Magnetization steps of spins 1 on an 11-site fragment of the body-centred cubic lattice

All 11 sites have spin s = 1. H = Σ J Sᵢ·Sⱼ over 14 bonds:
J = 1 on 1–3, 1–4, 2–3, 2–4, 3–5, 3–6, 4–6, 5–7, 7–8, 7–9, 7–10, 8–11, 9–11, 10–11
Bound the lowest energy E(S) of each total spin. With M the total Sᶻ, which M are provably the ground state's in H − hM?

Bounds on E(S) are rounded outwards (lower ones down, upper ones up), and the largest ε is rounded up. Gaps, steps and percentages come from the printed numbers.

The polarized state has E(11) = 14×1 = 14. A magnon Σ uᵢS⁻ᵢ lowers this by ε if εuᵢ = Σⱼ J sⱼ(uᵢ − uⱼ). Here Σⱼ J sⱼ is 2 on {1,2,5,6,8,9,10}, 4 on {3,7} and 3 on {4,11}, which leads to ε(ε − 2)⁴(ε³ − 9ε² + 20ε − 3)(ε³ − 11ε² + 36ε − 33) = 0. The largest ε is the top root of ε³ − 11ε² + 36ε − 33, just under 5.6997. With each spin split into 2s spins 1/2, magnons are bosons whose hard cores and SᶻSᶻ repulsion (J > 0) only raise the energy, so E(11 − k) ≥ 14 − 5.6997k, and ε is the saturation field.

For S = 4, split H − 2M into solvable pieces, whose minima add up to a lower bound. S(A) sums the spins on the sites A, and a ⊗ b → c gives the sizes of two spins and of their sum. M′ is a piece's own M:
  S₅·S(3,7) is least at 1 ⊗ 2 → 1: −3
  S(3,4)·S(1,2,6) − 2M′ is least at 2 ⊗ 3 → 1: −8 − 2×1 = −10; likewise S(7,11)·S(8,9,10)
The pieces' fields total 2 on 1, 2, 3, 4, 6…11; 0 on 5. The field missing on single spins costs at most 2×1 = 2. The sum is −3 − 2×10 − 2 = −25, so at M = S, E(S) ≥ −25 + 2S.

A moment bound minimizes ⟨H⟩ requiring only ⟨O†O⟩ ≥ 0 for spin polynomials O of a given degree (at degree 3, scalars and vectors on connected sites), and that S² acts as S(S+1) in the moments used. From degree 2 it also uses two facts about a sector's lowest state: ⟨[H, Sᵢ·Sⱼ×Sₖ]⟩ = 0, and ⟨[O, [H, O]]⟩ ≥ 0 for O = Σ c Sᵢ·Sⱼ. At S = 4 the sizes are 13 (<0.1 s), 188 (0.2 s) and 419 (0.3 s) moments. Certified bounds on E(S), with the pieces retuned for each S:
S | multiplets | magnons ≥ | pieces ≥ | degree 1 ≥ | degree 2 ≥ | degree 3 ≥ | trial ≤
10 | 10 | 8.300 | 8.240 | −5.488 | 8.091 | 8.299 | 8.301
9 | 55 | 2.600 | 2.480 | −10.445 | 2.759 | 2.879 | 2.895
8 | 209 | −3.100 | −2.725 | −14.878 | −2.014 | −1.853 | −1.750
7 | 605 | −8.799 | −7.247 | −18.796 | −6.236 | −6.109 | −6.064
6 | 1397 | −14.499 | −11.200 | −22.204 | −9.919 | −9.795 | −9.641
5 | 2640 | −20.199 | −14.500 | −25.110 | −13.077 | −12.968 | −12.919
4 | 4125 | −25.898 | −17.000 | −27.520 | −15.715 | −15.556 | −15.467
3 | 5313 | −31.598 | −18.000 | −27.481 | −17.795 | −17.781 | −17.778
2 | 5500 | −37.298 | −18.000 | −26.759 | −17.424 | −17.382 | −17.362
1 | 4213 | −42.997 | −18.000 | −25.958 | −17.006 | −16.933 | −16.907
0 | 1585 | −48.697 | −18.000 | −24.720 | −16.395 | −16.313 | −16.308

Relative to the spectrum's width, about 14 + 17.778 = 31.778, the worst gaps to the trial energies are 102% for magnons (at S = 0), 5.3% for pieces (at S = 0), 43% for degree 1 (at S = 10), 0.87% for degree 2 (at S = 6) and 0.48% for degree 3 (at S = 6).

M = S is lowest wherever its trial energy − hS is below the lower bound − hS′ of every other spin S′. That proves these steps below saturation:
  M = 3 between h = 0 and −15.556 + 17.778 = 2.222
  M = 4 between h = −15.467 + 17.781 = 2.314 and −12.968 + 15.467 = 2.499
  M = 5 between h = −12.919 + 15.556 = 2.637 and −9.795 + 12.919 = 3.124
  M = 6 between h = −9.641 + 12.968 = 3.327 and −6.109 + 9.641 = 3.532
  M = 7 between h = −6.064 + 9.795 = 3.731 and −1.853 + 6.064 = 4.211
  M = 8 between h = −1.75 + 6.109 = 4.359 and 2.879 + 1.75 = 4.629
  M = 9 between h = 2.895 + 1.853 = 4.748 and 8.3 − 2.895 = 5.405
  M = 10 between h = 8.301 − 2.879 = 5.422 and 14 − 8.301 = 5.699
The widest of these, at 3/11 of the full M, spans 39% of the saturation field. With the upper and lower bounds swapped, the same test shows that S = 0, 1 and 2 are never lowest at any h ≥ 0. The graph is bipartite, so Lieb–Mattis gives S = 3 at h = 0 without any numerics.